Kerr modes with hopping on a graph of five sites and six bonds

The a are boson annihilation operators, with no limit on the numbers n = a†a. Enclose the lowest eigenvalue E₀ of
  (a) H = −2a₄†a₄ − 4a₅†a₅ + 3a₁†²a₁² + 3a₂†²a₂² + a₃†²a₃² + a₄†²a₄² + a₅†²a₅² − (8a₂ + 2a₃ + a₂†a₁ + a₃†a₁ + 6a₃†a₂ + a₄†a₂ + 6a₄†a₃ + a₅†a₃ + h.c.)
  (b) H = 2a₁†a₁ − 2a₂†a₂ + a₃†a₃ + a₄†a₄ + a₅†a₅ + 3a₁†²a₁² + 2a₂†²a₂² + a₃†²a₃² + 3a₄†²a₄² + 3a₅†²a₅² − (3a₁ + 2a₂ + 6a₃ + 2a₄ + 6a₅ + 2a₂†a₁ + 2a₃†a₁ + 4a₃†a₂ + 2a₄†a₂ + 6a₄†a₃ + 2a₅†a₃ + h.c.)
  (c) H = 4a₁†a₁ − 8a₂†a₂ − 8a₃†a₃ + 4a₄†a₄ + 2a₅†a₅ + 2a₁†²a₁² + a₂†²a₂² + a₃†²a₃² + 2a₄†²a₄² + a₅†²a₅² − (4a₁ + 4a₂ + 4a₄ + a₂†a₁ + 2a₃†a₁ + a₃†a₂ + a₄†a₂ + 2a₄†a₃ + a₅†a₃ + h.c.)

Bounds are rounded outwards (lower ones down, upper ones up). Percentages come from the rounded numbers as printed.

(a) With |A|² = A†A, put each term that changes the n's into a square:
  (1/2)|2a₁ − a₂|² = 2a₁†a₁ + (1/2)a₂†a₂ − (a₂†a₁ + h.c.)
  (1/2)|2a₁ − a₃|² = 2a₁†a₁ + (1/2)a₃†a₃ − (a₃†a₁ + h.c.)
  |3a₂ − 2a₃|² = 9a₂†a₂ + 4a₃†a₃ − (6a₃†a₂ + h.c.)
  (1/6)|3a₂ − 2a₄|² = (3/2)a₂†a₂ + (2/3)a₄†a₄ − (a₄†a₂ + h.c.)
  6|a₃ − a₄|² = 6a₃†a₃ + 6a₄†a₄ − (6a₄†a₃ + h.c.)
  (1/6)|2a₃ − 3a₅|² = (2/3)a₃†a₃ + (3/2)a₅†a₅ − (a₅†a₃ + h.c.)
  (8/15)|−5 + 3a₂|² = 40/3 + (24/5)a₂†a₂ − (8a₂ + h.c.)
  (1/5)|−5 + 2a₃|² = 5 + (4/5)a₃†a₃ − (2a₃ + h.c.)
Since a†²a² = n(n − 1), what is left is −55/3 and a function of each whole number n:
  3n₁(n₁ − 1) − 4n₁ ≥ −4, at n₁ = 1
  3n₂(n₂ − 1) − (79/5)n₂ ≥ −147/5, at n₂ = 3
  n₃(n₃ − 1) − (359/30)n₃ ≥ −209/5, at n₃ = 6
  n₄(n₄ − 1) − (26/3)n₄ ≥ −70/3, at n₄ = 5
  n₅(n₅ − 1) − (11/2)n₅ ≥ −21/2, at n₅ = 3
The squares are nonnegative, so adding all this gives E₀ ≥ −3821/30 ≥ −127.3667.

For an upper bound, take coherent states with α = (0.8, 1.6, 2.4, 2.2, 1.6), which replace each a and a† by its α. Then ⟨H⟩ = −2·4.84 − 4·2.56 + 3·0.4096 + 3·6.5536 + 33.1776 + 23.4256 + 6.5536 − 16·1.6 − 4·2.4 − 2·1.28 − 2·1.92 − 12·3.84 − 2·3.52 − 12·5.28 − 2·3.84 = −101.6336.

Hence −127.3667 ≤ E₀ ≤ −101.6336, a gap of 25% of the trial energy's depth below the vacuum (at 0).

(b) Take
  (1/6)|4a₁ − 3a₂|² = (8/3)a₁†a₁ + (3/2)a₂†a₂ − (2a₂†a₁ + h.c.)
  |2a₁ − a₃|² = 4a₁†a₁ + a₃†a₃ − (2a₃†a₁ + h.c.)
  (1/3)|4a₂ − 3a₃|² = (16/3)a₂†a₂ + 3a₃†a₃ − (4a₃†a₂ + h.c.)
  2|a₂ − a₄|² = 2a₂†a₂ + 2a₄†a₄ − (2a₄†a₂ + h.c.)
  |2a₃ − 3a₄|² = 4a₃†a₃ + 9a₄†a₄ − (6a₄†a₃ + h.c.)
  |a₃ − 2a₅|² = a₃†a₃ + 4a₅†a₅ − (2a₅†a₃ + h.c.)
  (1/2)|−3 + 2a₁|² = 9/2 + 2a₁†a₁ − (3a₁ + h.c.)
  |−2 + a₂|² = 4 + a₂†a₂ − (2a₂ + h.c.)
  (3/5)|−5 + 2a₃|² = 15 + (12/5)a₃†a₃ − (6a₃ + h.c.)
  (1/3)|−3 + 2a₄|² = 3 + (4/3)a₄†a₄ − (2a₄ + h.c.)
  |−3 + 2a₅|² = 9 + 4a₅†a₅ − (6a₅ + h.c.)
What is left is −71/2 and
  3n₁(n₁ − 1) − (20/3)n₁ ≥ −22/3, at n₁ = 2
  2n₂(n₂ − 1) − (71/6)n₂ ≥ −47/2, at n₂ = 3
  n₃(n₃ − 1) − (52/5)n₃ ≥ −162/5, at n₃ = 6
  3n₄(n₄ − 1) − (34/3)n₄ ≥ −50/3, at n₄ = 2
  3n₅(n₅ − 1) − 7n₅ ≥ −8, at n₅ = 2
So E₀ ≥ −617/5 = −123.4.

For an upper bound, take coherent states with α = (1.2, 1.6, 2.2, 1.4, 1.2). Then ⟨H⟩ = 2·1.44 − 2·2.56 + 4.84 + 1.96 + 1.44 + 3·2.0736 + 2·6.5536 + 23.4256 + 3·3.8416 + 3·2.0736 − 6·1.2 − 4·1.6 − 12·2.2 − 4·1.4 − 12·1.2 − 4·1.92 − 4·2.64 − 8·3.52 − 4·2.24 − 12·3.08 − 4·2.64 = −96.3808.

Hence −123.4 ≤ E₀ ≤ −96.3808, a gap of 28% of the trial energy's depth below the vacuum (at 0).

(c) Take
  (1/2)|2a₁ − a₂|² = 2a₁†a₁ + (1/2)a₂†a₂ − (a₂†a₁ + h.c.)
  |2a₁ − a₃|² = 4a₁†a₁ + a₃†a₃ − (2a₃†a₁ + h.c.)
  |a₂ − a₃|² = a₂†a₂ + a₃†a₃ − (a₃†a₂ + h.c.)
  (1/2)|a₂ − 2a₄|² = (1/2)a₂†a₂ + 2a₄†a₄ − (a₄†a₂ + h.c.)
  |a₃ − 2a₄|² = a₃†a₃ + 4a₄†a₄ − (2a₄†a₃ + h.c.)
  (1/2)|a₃ − 2a₅|² = (1/2)a₃†a₃ + 2a₅†a₅ − (a₅†a₃ + h.c.)
  (2/3)|−3 + 2a₁|² = 6 + (8/3)a₁†a₁ − (4a₁ + h.c.)
  (2/5)|−5 + 2a₂|² = 10 + (8/5)a₂†a₂ − (4a₂ + h.c.)
  (2/3)|−3 + 2a₄|² = 6 + (8/3)a₄†a₄ − (4a₄ + h.c.)
What is left is −22 and
  2n₁(n₁ − 1) − (14/3)n₁ ≥ −16/3, at n₁ = 2
  n₂(n₂ − 1) − (58/5)n₂ ≥ −198/5, at n₂ = 6
  n₃(n₃ − 1) − (23/2)n₃ ≥ −39, at n₃ = 6
  2n₄(n₄ − 1) − (14/3)n₄ ≥ −16/3, at n₄ = 2
  n₅(n₅ − 1) ≥ 0, at n₅ = 0
So E₀ ≥ −1669/15 ≥ −111.2667.

For an upper bound, take coherent states with α = (1.2, 2.4, 2.4, 1.2, 0.8). Then ⟨H⟩ = 4·1.44 − 8·5.76 − 8·5.76 + 4·1.44 + 2·0.64 + 2·2.0736 + 33.1776 + 33.1776 + 2·2.0736 + 0.4096 − 8·1.2 − 8·2.4 − 8·1.2 − 2·2.88 − 4·2.88 − 2·5.76 − 2·2.88 − 4·2.88 − 2·1.92 = −92.6208.

Hence −111.2667 ≤ E₀ ≤ −92.6208, a gap of 20% of the trial energy's depth below the vacuum (at 0).